Glauber dynamics of the Ising ferromagnet in a field on the pyrochlore lattice

Every site of the pyrochlore lattice (each site has 6 neighbours) has a spin + or −. A configuration's weight has a factor 3/2 per bond with equal spins and 3 per +. At rate 1 each site is redrawn given the rest. Bound the generator's least nonzero decay rate Δ, for all large periodic systems whose sides are multiples of 6 cells.

All bounds and ranges are rounded outwards (lower limits down, upper ones up). The percentage width comes from the printed bounds.

Dobrushin's bound. A one-site difference between two coupled copies heals at rate 1. It spreads to a neighbour no faster than its influence, the total variation by which it changes that neighbour's law. So Δ ≥ 1 − Σ influence. Throughout, outside neighbours are treated as independent, even if shared or adjacent, which only adds cases. A site's law, as one neighbour (the partner) changes, with one row for each value of its odds:
other neighbours | odds +:− without the partner | P(+) if the partner is +, − | influence (decimals rounded up)
+++++ | 729:32 | 2187/2251, 243/259 | 0.0334
++++− | 81:8 | 243/259, 27/31 | 540/8029
+++−− | 9:2 | 27/31, 3/4 | 15/124
++−−− | 2:1 | 3/4, 4/7 | 5/28
+−−−− | 8:9 | 4/7, 16/43 | 60/301
−−−−− | 32:81 | 16/43, 64/307 | 0.1637
Here 1 − (6·60/301) is about −0.20, so it fails.

Pairs. Minus the generator is a sum H of projectors hₓ = 1 − (conditional average over site x), which commute unless adjacent, so H² ≥ H + Σ{h,h′} over bonds. Also {h,h′} ≥ −c(h + h′), with c the two sites' maximal correlation given the rest. The largest distinct values:
their odds without each other | joint weights | c²
8:9, 8:9 | [[64,48], [48,81]] | 2880²/(112·129·112·129) = 3600/90601
So the largest c equals the largest influence, and this gains nothing on Dobrushin.

The coefficient of h may depend on the other sites, which h leaves alone. An exact check shows {h,h′} + ah + a′h′ ≥ 0 with these a, listed by the site's odds without its partner, for partner +, −:
729:32 → 0.148, −0.02; 81:8 → 0.182, −0.01; 9:2 → 0.228, 0.009; 32:81 → 0.422, 0.148; 2:1 → 0.288, 0.05; 8:9 → 0.345, 0.094
Over its bonds, a site's a add up to 6·0.148 = 0.888 amid ++++++; −0.02 + 5·0.182 = 0.89 amid +++++−; −2·0.01 + 4·0.228 = 0.892 amid ++++−−; 3·0.009 + 3·0.288 = 0.891 amid +++−−−; 4·0.05 + 2·0.345 = 0.89 amid ++−−−−; 0.422 + 5·0.094 = 0.892 amid +−−−−−; 6·0.148 = 0.888 amid −−−−−−. The largest possible sum is 0.892, so Δ ≥ 0.108.

Clusters. A semidefinite program shares the products in H² among the bonds and the connected sets of k sites, so that each set's Σb{h,h′} + Σah is ≥ 0 for every boundary. Then Δ ≥ 1 − Σa, summed over the sets that contain a site.
k | shapes | boundary cases | Δ ≥ (each a constant) | Δ ≥ (each a depends on the neighbours) | unknowns in the latter | seconds
2 | 1 | 21 | fails (≈ −0.20) | 0.112 | 12 | 0.04
3 | 2 | 161 | fails (≈ −0.13) | 0.191 | 57 | 0.3
4 | 3 | 881 | fails (≈ −0.094) | 0.265 | 125 | 8
Without the positive products of non-neighbours, k = 4 gives 0.204.

Upper bound. Δ ≤ ⟨H²⟩/⟨H⟩ for any test function. Take Σεₓuₓ, with u = 1, −1 on +, − and ε of one sign. With dₓ = hₓuₓ, the ratio is 1 + 2Σ_bonds Re(ε*ε′)⟨dd′⟩/Σ_sites |ε|²⟨d²⟩. Each average lies between its extremes over all boundary conditions of a surrounding patch:
patch | ⟨d²⟩ | ⟨dd′⟩ | Δ ≤
10 sites (0.02 s) | 0.136 to 0.555 | −0.0757 to −0.0057 | 0.939
14 sites (0.03 s) | 0.137 to 0.476 | −0.0579 to −0.0058 | 0.927
20 sites (0.5 s) | 0.138 to 0.34 | −0.0386 to −0.0059 | 0.896
Per cell, the last is 1 + (−24·0.0059)/(4·0.34). So 0.265 ≤ Δ ≤ 0.896, a width of 70% of the upper bound.